Moment hierarchy for the spin-1/2 Heisenberg model on the frustrated bilayer square-octagon lattice, J = (1, 1, 1, 1, 1)

Spins 1/2 sit on the infinite frustrated bilayer square-octagon lattice. Its 2D cell has eight sites (A1 to A8), and A5(0,−1) is A5 shifted by (0,−1) cells. Each cell's 28 bonds form five symmetry classes:
class 1, J₁ = 1: A1–A2, A1–A8, A2–A5, A3–A4, A3–A7, A4–A6, A5–A8, A6–A7 (in a layer, making squares)
class 2, J₂ = 1: A1–A5(0,−1), A2–A8(−1,0), A3–A6(−1,0), A4–A7(0,1) (in a layer, making dimers)
class 3, J₃ = 1: A1–A7, A2–A3, A4–A5, A6–A8 (rungs, making dimers)
class 4, J₄ = 1: A1–A3, A1–A6, A2–A4, A2–A7, A3–A5, A4–A8, A5–A6, A7–A8 (diagonals between the layers, making squares)
class 5, J₅ = 1: A1–A4(0,−1), A2–A6(−1,0), A3–A8(−1,0), A5–A7(0,1) (diagonals between the layers, making dimers)
H = Σ J Sᵢ·Sⱼ counts each bond once, with ħ = 1. Bound the ground-state energy per site, e.

Bounds and proved ranges are rounded outwards (lower ends down, upper ends up), and a tiny safety margin can shift even round values. Gaps and percentages come from the printed numbers.

Let c₁, c₂, c₃, c₄, c₅ be the means of ⟨S·S⟩ over each class. Then e = c₁ + 0.5 c₂ + 0.5 c₃ + c₄ + 0.5 c₅. Squares give a first bound. Their four-spin terms cancel by S×S = iS, and an unbonded pair is given its extreme S·S.
Let S be A1's spin, and L₁ the sum over A2, A8, L₂ the spin of A5(0,−1), L₃ the spin of A7, L₄ the sum over A3, A6 and L₅ the spin of A4(0,−1). For U = −1.5 S − 0.2 L₁ − 0.2 L₂ − 0.5 L₃ − 0.2 L₄ − 0.2 L₅ + iS×(0.5 L₁ + 0.5 L₂ + L₃ + 0.5 L₄ + 0.5 L₅) and V = 0.7 + S·(0.5 L₁ + 0.5 L₂ + L₃ + 0.5 L₄ + 0.5 L₅),
  0 ≤ U†·U + V² = 2.1775 + 2.35 S·L₁ + 2.35 S·L₂ + 3.9 S·L₃ + 2.35 S·L₄ + 2.35 S·L₅ + 0.2275 L₁² + 0.455 L₁·L₂ + 0.95 L₁·L₃ + 0.455 L₁·L₄ + 0.455 L₁·L₅ + 0.2275 L₂² + 0.95 L₂·L₃ + 0.455 L₂·L₄ + 0.455 L₂·L₅ + L₃² + 0.95 L₃·L₄ + 0.95 L₃·L₅ + 0.2275 L₄² + 0.455 L₄·L₅ + 0.2275 L₅².
On average S·L₁ = 2c₁, S·L₂ = c₂, S·L₃ = c₃, S·L₄ = 2c₄, S·L₅ = c₅, L₁² ≤ 2, L₁·L₂ ≤ 0.5, L₁·L₃ = 2c₄, L₁·L₄ ≤ 0.5 + 2c₃, L₁·L₅ ≤ 0.5, L₂² = 0.75, L₂·L₃ = c₅, L₂·L₄ ≤ 0.5, L₂·L₅ = c₃, L₃² = 0.75, L₃·L₄ = 2c₁, L₃·L₅ = c₂, L₄² ≤ 2, L₄·L₅ ≤ 0.5 and L₅² = 0.75, so 6.6 c₁ + 3.3 c₂ + 5.265 c₃ + 6.6 c₄ + 3.3 c₅ ≥ −5.31625.
Multiplying by 5/33 gives e ≥ −0.8055 + R, with the remainder R = −0.29773 c₃ (rounded away from zero). Since c₃ ≤ 1/4, R ≥ −0.07444. So e ≥ −0.8800.

Any state bounds e from above. These repeat a unit along the given cell vectors, perhaps with commuting or disjoint gates on top, so that interval arithmetic can evaluate them on the infinite lattice.
optimized unit | repeated by | e ≤
16 unentangled spins | (1,1) (1,−1) | −0.625 + 10⁻⁶
16 spins with 56 commuting gates exp(−iθSᶻSᶻ), one a bond, in local axes | (1,1) (1,−1) | −0.7598
one 16-site cluster | (1,1) (1,−1) | −0.7482
one 16-site cluster joined by three 4-site gates | (1,1) (1,−1) | −0.7890

The matrix ⟨P†Q⟩ over any list of operators is positive semidefinite in every state. A ground state averaged over symmetries keeps its energy, so entries can be equated under translations and 16 point operations, and many vanish or coincide by spin symmetries and time reversal. Optimizing over the remaining entries, or moments, is a semidefinite program, whose dual certificate is verified in interval arithmetic. The list is centred on A1, with 1 included, and reach is the sum of an operator's sites' distances from the centre, in bonds. For example, with A1, A2, A5(0,−1) as sites 0 to 2, the matrix's real part, summed over components, includes
P \ Q | S₀ | S₁ | S₂ | iS₀×S₁ | iS₀×S₂
S₀ | 3/4 | c₁ | c₂ | −c₁ | −c₂
S₁ | c₁ | 3/4 | ⟨S₁·S₂⟩ | c₁ | 0
S₂ | c₂ | ⟨S₁·S₂⟩ | 3/4 | 0 | c₂
iS₀×S₁ | −c₁ | c₁ | 0 | 3/8 − (1/2)c₁ | (1/2)⟨S₁·S₂⟩
iS₀×S₂ | −c₂ | 0 | c₂ | (1/2)⟨S₁·S₂⟩ | 3/8 − (1/2)c₂

rung | operators added (how many) | moments | e ≥ | relative gap to −0.7890 | uncertified c₁, c₂, c₃, c₄, c₅ | seconds
1 | Sᵢ to reach 1 (8) | 9 | −1.8751 | 138% | −0.75, −0.75, 0.75, −0.75, −0.75 | <0.1
2 | Sᵢ to reach 3 (34) | 47 | −1.8751 | 138% | −0.75, −0.75, 0.75, −0.75, −0.75 | <0.1
3 | Sᵢ·Sⱼ on bonds to reach 6 (89) | 352 | −1.0681 | 35% | −0.40, −0.40, 0.25, −0.40, −0.40 | 0.1
4 | Sᵢ×Sⱼ on bonds to reach 4 (45) | 572 | −0.8432 | 6.9% | −0.32, −0.32, 0.25, −0.32, −0.32 | 0.2
5 | rank-2 SᵢSⱼ on bonds to reach 4 (45) | 572 | −0.8432 | 6.9% | −0.32, −0.32, 0.25, −0.32, −0.32 | 0.2
6 | products of spins two steps apart to reach 3 (96) | 1202 | −0.8313 | 5.4% | −0.32, −0.31, 0.25, −0.32, −0.31 | 0.8
7 | three-spin products to reach 2 (84) | 1384 | −0.8297 | 5.2% | −0.32, −0.31, 0.25, −0.32, −0.31 | 2
8 | Sᵢ to reach 5 (82); Sᵢ×Sⱼ on bonds to reach 8 (160); rank-2 SᵢSⱼ on bonds to reach 6 (89) | 4208 | −0.8169 | 3.5% | −0.32, −0.31, 0.25, −0.32, −0.31 | 21
Rank 2 is the symmetric traceless part of the tensor product, and pairs two steps apart get all three products. Three-spin products live on connected triples, as Sᵢ(Sⱼ·Sₖ) and Sᵢ·(Sⱼ×Sₖ). The levels of a four-arm star require 2c₁ + 2c₄ ≥ −1.5, but rungs 1, 2 and 3 have −3.00, −3.00 and −1.60. Rung 4 has −1.28.

Starting from rung 7's −0.8297, each group of operators is either dropped or extended by one shell, and the extensions' gains were used to choose rung 8:
operators | e ≥ if dropped | next reach (how many) | moments | e ≥ if extended
Sᵢ | −0.8417 | 4 (56) | 1918 | −0.8242
Sᵢ·Sⱼ on bonds | −0.8305 | 7 (149) | 1788 | −0.8295
Sᵢ×Sⱼ on bonds | −0.8373 | 5 (81) | 1952 | −0.8238
rank-2 SᵢSⱼ on bonds | −0.8297 | 5 (81) | 1952 | −0.8297
products of spins two steps apart | −0.8361 | 4 (240) | 2661 | −0.8253
three-spin products | −0.8313 | 3 (240) | 2339 | −0.8280
Dropping Sᵢ costs most, 0.012 or 29% of that rung's gap. Of the extensions that were run, that of Sᵢ×Sⱼ on bonds gains most, 0.0059 or 14% of that rung's gap. Adding Sᵢ·Sⱼ on bonds gained 0.807 at first, but only 0.0008 of that is lost by dropping them now.

Rung 8 raises the −0.8800 worked out above to −0.8169, with a separate certificate that isn't printed. So −0.8169 ≤ e ≤ −0.7890, which is 0.1640 to 0.1919 below the unentangled state's −0.625. Diagonalizing 16 sites with periods (1,1) (1,−1) gives an uncertified −0.8486, which the lower bound rules out for the infinite lattice. Minimizing and maximizing a mean under rung 7 and e ≤ −0.7890 bounds it too.
symmetry-averaged mean | rung 8, uncertified | best trial state | proved range
c₁ | −0.318 | −0.310 | −0.409 to −0.205
c₂ | −0.305 | −0.294 | −0.464 to −0.155
c₃ | 0.250 | 0.250 | not run
c₄ | −0.318 | −0.310 | not run
c₅ | −0.305 | −0.294 | −0.464 to −0.155
S·S on A1–A5 (2 steps) | 0.230 | not run | ≥ 0.148
S·S on A1–A4 (2 steps) | 0.230 | not run | ≥ 0.148
S·S on A1–A1(1,0) (3 steps) | −0.186 | not run | −0.363 to −0.006
S·S on A1–A1(0,1) (3 steps) | −0.195 | not run | not run
S·S on A1–A5(1,−1) (4 steps) | 0.178 | not run | not run

At other values of J₂, rung 7 and a state with commuting gates, its repeating unit and angles chosen afresh for each row, give these bounds, beside some of the rung's uncertified means:
J₂ | e ≥ | e ≤ | relative gap | c₂ | S·S on A1–A5
0.25 | −0.7336 | −0.6684 | 9.8% | −0.20 | 0.24
0.5 | −0.7610 | −0.6946 | 9.6% | −0.24 | 0.24
0.75 | −0.7931 | −0.7251 | 9.4% | −0.28 | 0.24
1.25 | −0.8709 | −0.7988 | 9.0% | −0.35 | 0.23
1.5 | −0.9165 | −0.8422 | 8.8% | −0.38 | 0.22
2 | −1.0208 | −0.9417 | 8.4% | −0.45 | 0.21